Three protons and three neutrons in the 0f7/2 shell with J = 0 and J = 1 pairing: bounds on the lowest I = 12, T = 0 level

Three protons and three neutrons occupy one j = 7/2 orbit, a finite basis of 16 states, as in the simplest model of ⁴⁶V on a ⁴⁰Ca core. In MeV,
H = −n₀ − n₁,
where n_J counts the pairs of angular momentum J = 0, …, 7 (isospin 1 for even J, 0 for odd). Bound E, the lowest of the two levels with total spin I = 12 and isospin T = 0.

After allowing for any numerical error, bounds are rounded outwards (lower ones down, upper ones up). Gaps and percentages come from the printed numbers.

⟨H⟩ depends only on the mean n_J ≥ 0, so minimizing it under any conditions that every state obeys bounds E from below. There are 6·5/2 = 15 pairs, so E ≥ 15·(−1) = −15. Written as a sum over pairs, T² fixes Y = n₀ + n₂ + n₄ + n₆ at T(T + 1)/2 + 3·6·4/8 = 9. Likewise I² fixes X = 2 n₁ + 6 n₂ + 12 n₃ + 20 n₄ + 30 n₅ + 42 n₆ + 56 n₇ at I(I + 1) + 6·4·j(j + 1) = 156 + 378 = 534. These sum rules give −4.29, at n₀ = 30/7, n₆ = 33/7 and n₇ = 6.

The square of the rank-k multipole operator (k = 2, …, 7) can't be negative. Recoupled into pairs, it is G_k = 6 + 2 Σ R_k(J) n_J ≥ 0, with R_k(J) = −8(−1)^J{7/2 7/2 J; 7/2 7/2 k} (a 6j symbol). The isovector one (k ≥ 1) is G′_k = 18 + 2 (Σ_(J even) − 3 Σ_(J odd)) R_k(J) n_J ≥ 0. The SO(5) quasi-spin Casimir gives n₀ = [(6 − v)(16 − v)/4 + t(t + 1)]/8 at seniority v and reduced isospin t. State counting allows (v, t) = (6, 0), so n₀ = 0.

Of these 14 inequalities the minimum violates six. Each step imposes the violated one that raises the bound most. Only the closest runners-up are named, and bounds come from the unrounded minima.
1. G₃ = 6 − (462 n₀ + 286 n₁ + 22 n₂ − 186 n₃ − 202 n₄ + 6 n₅ + 238 n₆ − 98 n₇)/231 is −4.88 there. Imposing G₃ ≥ 0 gives E ≥ −3.23, at n₀ ≈ 3.226, n₄ ≈ 2.024, n₆ ≈ 3.751 and n₇ = 6. In its place, n₀ ≤ 0 would give −3.34, G₅ (which was −3.5) would give −3.81 and G′₁ (which was −15) would give −3.97.
2. Imposing n₀ ≤ 0 gives E ≥ −2.35, at n₁ = 143/61, n₄ ≈ 2.43, n₆ ≈ 6.57 and n₇ = 223/61. In its place, G₅ (which was −3.0) would give −2.71, G′₁ (which was −15) would give −2.81 and G₇ (which was −0.75) would give −3.16.
3. G′₂ = 18 + (210 n₀ − 510 n₁ + 98 n₂ − 30 n₃ − 70 n₄ + 330 n₅ − 70 n₆ − 294 n₇)/105 is −9.62 there. Imposing G′₂ ≥ 0 gives E ≥ −1.75, at n₁ = 61/35, n₄ = 123/55, n₅ ≈ 1.41, n₆ = 372/55 and n₇ = 37/13.
Now all 14 hold. The linear program's multipliers give a certificate, in which no term after the first is negative in this sector. Using Σ n_J = 15,
H = −61/35 + (1/5) n₂ + (11/35) n₃ + (11/80) G₃ + (8/15) (−n₀) + (1/16) G′₂ + (7/30) (Y − 9) + (1/84) (X − 534) ≥ −61/35.
Leaving out one group at a time, the linear program falls to −2.61 without seniority, to −2.53 without the odd-rank G_k and to −2.35 without the G′_k, and can spare the even-rank G_k.

Trial states in this sector bound E from above. The best I = 12, T = 0 vector in 10 determinants (40 ms), with n_J ≈ 0, 0.08, 1.04, 0.77, 2.46, 1.92, 5.50, 3.22, gives E ≤ −0.08. (A state of greatest G₂ does as well, to two decimals.) The best vector's excess of 1.67 MeV over −1.75 comes from the certificate's terms (multiplier times value in the unrounded state), led by (1/16)·10.1 for G′₂ (38%), (11/80)·4.23 for G₃ (35%), (11/35)·0.773 for n₃ (15%) and (1/5)·1.04 for n₂ (12%).

For O of the form a†a†a† (T1) or a†a†a (T2), the three-body terms of O†O + OO† ≥ 0 cancel, which leaves 37 matrix conditions on the n_J, of size ≤ 8. Step 3 violates nine, above all T2 at rank 1/2 and isospin 1/2. That one implies −63 n₀ − 98 n₁ + 6 n₂ + 197 n₃ + 106 n₄ − 30 n₅ − 54 n₆ + 44 n₇ ≥ 0, where step 3 has −216, and this cut alone gives −1.40. With all 37, a minimum (uncertified) has n_J ≈ 0, 1.00, 0.22, 0.56, 2.43, 1.54, 6.35, 2.90.
conditions | E ≥ | gap | time
sum rules | −4.29 | 421% | <1 ms
linear program | −1.75 | 167% | 3 ms
+ T1 | −1.75 | 167% | 30 ms
+ T2 | −1.00 | 92% | 70 ms
Gaps to the upper bound are shares of the 1 MeV spread of the pair energies. So −1.00 ≤ E ≤ −0.08 MeV, with the lower bound from the T2 row, whose own certificate isn't printed.

Nearby spins have these numbers of levels, two lower bounds and upper bound.
I | levels | linear program | + T1, T2 | E ≤
7 | 11 | −3.75 | −2.89 | −2.29
8 | 6 | −3.28 | −2.40 | −1.48
9 | 8 | −3.07 | −2.20 | −1.67
10 | 4 | −2.83 | −1.98 | −1.15
11 | 4 | −2.57 | −1.72 | −1.42
12 | 2 | −1.75 | −1.00 | −0.08
13 | 2 | −1.44 | −0.72 | −0.54
15 | 1 | −0.75 | −0.05 | 0.01
A further trial vector, of unrestricted spin, puts the lowest T = 0 level at or below −3.11. Run on all 14 possible spins, listed or not, the linear program leaves I ≤ 8 for it, the least bound among the rest being −3.07 at I = 9. Adding T1 and T2 leaves I = 1, 2, 3 or 5, the least bound among the rest being −2.98 at I = 4.